Zero-energy scattering off a soft barrier

(a) In three dimensions H = −∇² + V (ħ²/2m = 1), with V = 12r − 12r² for r < 1 and V = 0 beyond. The regular zero-energy solution with ℓ = 0 has the radial part 1 − a/r outside. Enclose a.
(b) The regular zero-energy solution with ℓ = 1 has the radial part r(1 − a/r³) outside. The rest is as in (a).
(c) The regular zero-energy solution with ℓ = 2 has the radial part r²(1 − a/r⁵) outside. The rest is as in (a).

Bounds are rounded outwards (lower ones down, upper ones up). Gaps and percentages come from the rounded numbers as printed.

(a) Write that part as f. Then f + Kf = 1, where K takes each rⁿ in Vf to (n + 3 − rⁿ⁺²)/((n + 2)(n + 3)). K is positive for the product (f, g) = ∫Vfg r²dr, and a = (1, (1 + K)⁻¹1). The Born terms are mₖ = (1, Kᵏ1).

m₀ = (1, 1) = 3 − 12/5 = 3/5. As K ≥ 0, a ≤ 3/5 = 0.6.

K1 = 1 − r³ + 3r⁴/5, so m₁ = (1, K1) = 3 − 12/5 − 12/7 + 12/5 − 4/5 = 17/35. Schwinger's a ≥ 2(1, g) − (g, (1 + K)g) with constant g gives a ≥ m₀²/(m₀ + m₁) = (3/5)²/(38/35) = 63/190 > 0.3315789.

m₂ = (K1, K1) = 3 − 12/5 − 24/7 + 24/5 − 8/5 + 6/5 − 12/5 + 39/25 − 108/325 = 908/2275. The same step on m₀ − a = (1, K(1 + K)⁻¹1) gives a ≤ m₀ − m₁²/(m₁ + m₂) = 3/5 − (17/35)²/(2013/2275) = 23488/70455 < 0.3333760.

K²1 = 59/70 − r³ + 3r⁴/5 + 2r⁶/7 − 12r⁷/35 + r⁸/10, so m₃ = (K1, K²1) = 177/70 − 354/175 − 774/245 + 774/175 − 258/175 + 54/35 − 108/35 + 701/350 − 1566/2275 + 24/35 − 82/125 + 48/175 − 18/425 = 444527/1353625. With g spanned by 1 and K1, the matrix of 1 + K is M = [[38/35, 2013/2275], [2013/2275, 984787/1353625]], and b = (m₀, m₁) gives a ≥ b·M⁻¹b = 63/190 + (−283/86450)²/(4276667/668690750) > 0.3332545.

So 0.3332545 ≤ a ≤ 0.3333760, a gap of 0.036% of a itself. Numerically (uncertified) a ≈ 0.33325551. On the same scale the lower bounds 0.3315789 and 0.3332545 miss it by 0.50% and 0.00030%, and the upper bounds 0.6000000 and 0.3333760 by 80% and 0.036%. The partial sums of the Born series Σ(−1)ᵏmₖ are 0.600, 0.114, 0.513 and 0.185.

(b) Write that part as rf. Then f + Kf = 1, where K takes each rⁿ in Vf to ((n + 5)/3 − rⁿ⁺²)/((n + 2)(n + 5)). K is positive for the product (f, g) = (1/3)∫Vfg r⁴dr, and a = (1, (1 + K)⁻¹1).

m₀ = (1, 1) = 2/3 − 4/7 = 2/21. As K ≥ 0, a ≤ 2/21 < 0.0952381.

K1 = 1/3 − 2r³/3 + 3r⁴/7, so m₁ = (1, K1) = 2/9 − 4/21 − 8/27 + 46/105 − 12/77 = 184/10395. Schwinger's a ≥ 2(1, g) − (g, (1 + K)g) with constant g gives a ≥ m₀²/(m₀ + m₁) = (2/21)²/(1174/10395) = 330/4109 > 0.0803115.

m₂ = (K1, K1) = 2/27 − 4/63 − 16/81 + 92/315 − 8/77 + 4/27 − 256/819 + 74/343 − 12/245 = 70604/19864845. The same step on m₀ − a = (1, K(1 + K)⁻¹1) gives a ≤ m₀ − m₁²/(m₁ + m₂) = 2/21 − (184/10395)²/(422228/19864845) < 0.0804972.

So 0.0803115 ≤ a ≤ 0.0804972, a gap of 0.23% of a itself. Numerically (uncertified) a ≈ 0.08048989. On the same scale the lower bound misses it by 0.22%, and the upper bounds 0.0952381 and 0.0804972 by 18% and 0.0091%. The partial sums of the Born series Σ(−1)ᵏmₖ are 0.0952, 0.0775 and 0.0811.

(c) Write that part as r²f. Then f + Kf = 1, where K takes each rⁿ in Vf to ((n + 7)/5 − rⁿ⁺²)/((n + 2)(n + 7)). K is positive for the product (f, g) = (1/5)∫Vfg r⁶dr, and a = (1, (1 + K)⁻¹1).

m₀ = (1, 1) = 3/10 − 4/15 = 1/30. As K ≥ 0, a ≤ 1/30 < 0.0333334.

K1 = 1/5 − r³/2 + r⁴/3, so m₁ = (1, K1) = 3/50 − 4/75 − 6/55 + 1/6 − 4/65 = 29/10725. Schwinger's a ≥ 2(1, g) − (g, (1 + K)g) with constant g gives a ≥ m₀²/(m₀ + m₁) = (1/30)²/(773/21450) = 143/4638 > 0.0308322.

m₂ = (K1, K1) = 3/250 − 4/375 − 12/275 + 1/15 − 8/325 + 3/70 − 7/75 + 1/15 − 4/255 = 537/2127125. The same step on m₀ − a = (1, K(1 + K)⁻¹1) gives a ≤ m₀ − m₁²/(m₁ + m₂) = 1/30 − (29/10725)²/(18866/6381375) < 0.0308603.

So 0.0308322 ≤ a ≤ 0.0308603, a gap of 0.091% of a itself. Numerically (uncertified) a ≈ 0.03085954. On the same scale the lower bound misses it by 0.089%, and the upper bounds 0.0333334 and 0.0308603 by 8.0% and 0.0025%. The partial sums of the Born series Σ(−1)ᵏmₖ are 0.0333, 0.0306 and 0.0309.